Lowest level of a polyomino of 15 squares with free, attractive and hard walls

· A B C D
· E F G H
I J K L ·
M N O · ·

In the union of these 15 unit squares, a particle has the energy ∫|∇ψ|² + ∮αψ², so that ∂ψ/∂n + αψ = 0 on the boundary. Here α = ∞ (hard, ψ = 0) along the right of L; α = −2 along the bottom of MNO and the bottom of H; and α = 0 (free, or Neumann) on every other wall. Bound the lowest eigenvalue λ, in the continuum, and decide its sign. Where is the coarse lower bound's slack?

Bounds are rounded outwards (lower ones down, upper ones up). Gaps come from the printed numbers.

Along a straight run of squares, the energy per unit probability is at least the lowest level of an interval with the same length and end coefficients.

direction | runs | length | α at the ends | level ≥
along x | ABCD, EFGH | 4 | 0, 0 | 0
along x | IJKL | 4 | 0, ∞ | 0.1542
along x | MNO | 3 | 0, 0 | 0
along y | AEJN, BFKO | 4 | −2, 0 | −4.0001
along y | CGL | 3 | 0, 0 | 0
along y | DH, IM | 2 | −2, 0 | −4.0054

No square's two runs are cheaper than D's, so slicing gives λ ≥ −4.0054.

From above, try a piecewise bilinear ψ with these corner values:

 ·  0  0  0  0  0
 ·  0  0  0  0  0
 0  0  0  0  0  0
 2  2  2  1  0  ·
17 17 17 17  ·  ·

Summed over A to O, ∫|∇ψ|² = (0 + 0 + 0 + 0 + 0 + 0 + 0 + 0 + 24 + 24 + 16 + 4 + 1350 + 1350 + 1444)/6 = 702 and ∫ψ² = (0 + 0 + 0 + 0 + 0 + 0 + 0 + 0 + 48 + 48 + 28 + 4 + 3924 + 3924 + 3802)/36 = 1963/6. The integral of ψ² is 867 where α = −2. So λ ≤ −6192/1963 ≤ −3.154.

Hersch's method gives each shared edge its own number p, and adds p∫ψ² over that edge to the energy on one side and −p∫ψ² on the other, which changes nothing in total. Each square then separates into intervals with these Robin coefficients at their ends (α at walls), and λ is at least the lowest square's level. The table gives each interval's two coefficients and its ground state, with rounded constants and coordinates measured within the square, and adds up the exact levels, each rounded down.

square | x ends: ground state | y ends: ground state | level ≥
A | (0, 0.275): cos(0.502x) | (−1.995, 0): cosh(2.06(1−y)) | 0.2515 − 4.2469 = −3.9954
B | (−0.275, 0.354): sinh(0.134(1−x) + 0.40) | (−1.921, 0): cosh(1.99(1−y)) | −0.0179 − 3.9746 = −3.9925
C | (−0.354, 0.185): cosh(0.498(1−x) + 0.39) | (−1.856, 0): cosh(1.94(1−y)) | −0.2483 − 3.7445 = −3.9928
D | (−0.185, 0): cosh(0.444(1−x)) | (−1.871, 0): cosh(1.95(1−y)) | −0.1970 − 3.7969 = −3.9939
E | (0, 0.391): cos(0.587x) | (−2.081, 1.995): cosh(2.08(1−y) + 1.9) | 0.3449 − 4.3364 = −3.9915
F | (−0.391, 0.523): sinh(0.264(1−x) + 0.55) | (−1.98, 1.921): cosh(1.98(1−y) + 2.1) | −0.0695 − 3.9251 = −3.9946
G | (−0.523, −0.015): cosh(0.800(1−x) − 0.019) | (−1.832, 1.856): sinh(1.83(1−y) + 2.5) | −0.6404 − 3.3540 = −3.9944
H | (0.015, 0): cos(0.122(1−x)) | (−2, 1.871): cosh(2.00(1−y) + 1.7) | 0.0149 − 4.0100 = −3.9951
I | (0, 0.099): cos(0.310x) | (−1.953, 0): cosh(2.02(1−y)) | 0.0958 − 4.0910 = −3.9952
J | (−0.099, −0.08): cosh(0.426(1−x) − 0.19) | (−1.955, 2.081): sinh(1.95(1−y) + 1.7) | −0.1818 − 3.8123 = −3.9941
K | (0.08, 2.307): sin(1.17(1−x) + 0.47) | (−2.312, 1.98): cosh(2.32(1−y) + 1.3) | 1.3684 − 5.3617 = −3.9933
L | (−2.307, ∞): sinh(2.26(1−x)) | (0, 1.832): cos(1.05y) | −5.0941 + 1.1030 = −3.9911
M | (0, 0.008): cos(0.0893x) | (−2, 1.953): cosh(2.00(1−y) + 2.2) | 0.0079 − 4.0036 = −3.9957
N | (−0.008, 0.017): cos(0.0940x + 0.085) | (−2, 1.955): cosh(2.00(1−y) + 2.2) | 0.0088 − 4.0034 = −3.9946
O | (−0.017, 0): cosh(0.131(1−x)) | (−2, 2.312): sinh(1.99(1−y) + 1.3) | −0.0171 − 3.9783 = −3.9954

Hence λ ≥ −3.9957, set by M. Subdividing tightens this. Each row below uses the optimal p on its grid for the lower bound, and Rayleigh–Ritz with piecewise biquadratic functions for the upper one. The best trial state's kinetic energy is 4.03. Graded parts grow as 1:3:5:… from both ends.

parts per side | numbers p | functions | lower | upper | gap/kinetic energy | time
1 | 21 | 76 | −3.9952 | −3.9294 | 1.6% | 8 ms
2 equal | 102 | 272 | −3.9939 | −3.9865 | 0.18% | 20 ms
4 graded | 444 | 1024 | −3.9928 | −3.9911 | 0.042% | 50 ms
8 graded | 1848 | 3968 | −3.99235 | −3.99211 | 0.0060% | 0.2 s
16 graded | 7536 | 15616 | −3.992248 | −3.992200 | 0.0012% | 0.8 s

The attraction pulls λ below zero, which the bilinear trial state is the first to prove.

With undivided squares, the best p makes all 15 levels equal, and their Lagrange multipliers act as probabilities. On the best trial state the 15 inequalities have a total slack of −3.992200 − (−3.9952) ≈ 0.0030. The shares, uncertified, are:

square | multiplier | trial probability | slack
M | 33.4% | 33.6% | 0.1%
N | 32.8% | 32.9% | 0.8%
O | 32.0% | 31.7% | 32.3%
I | 0.7% | 0.7% | 2.7%
J | 0.6% | 0.6% | 3.1%
K | 0.5% | 0.5% | 29.8%
L | <0.1% | <0.1% | 30.4%
G | <0.1% | <0.1% | 0.5%
the other seven together | <0.1% | <0.1% | 0.3%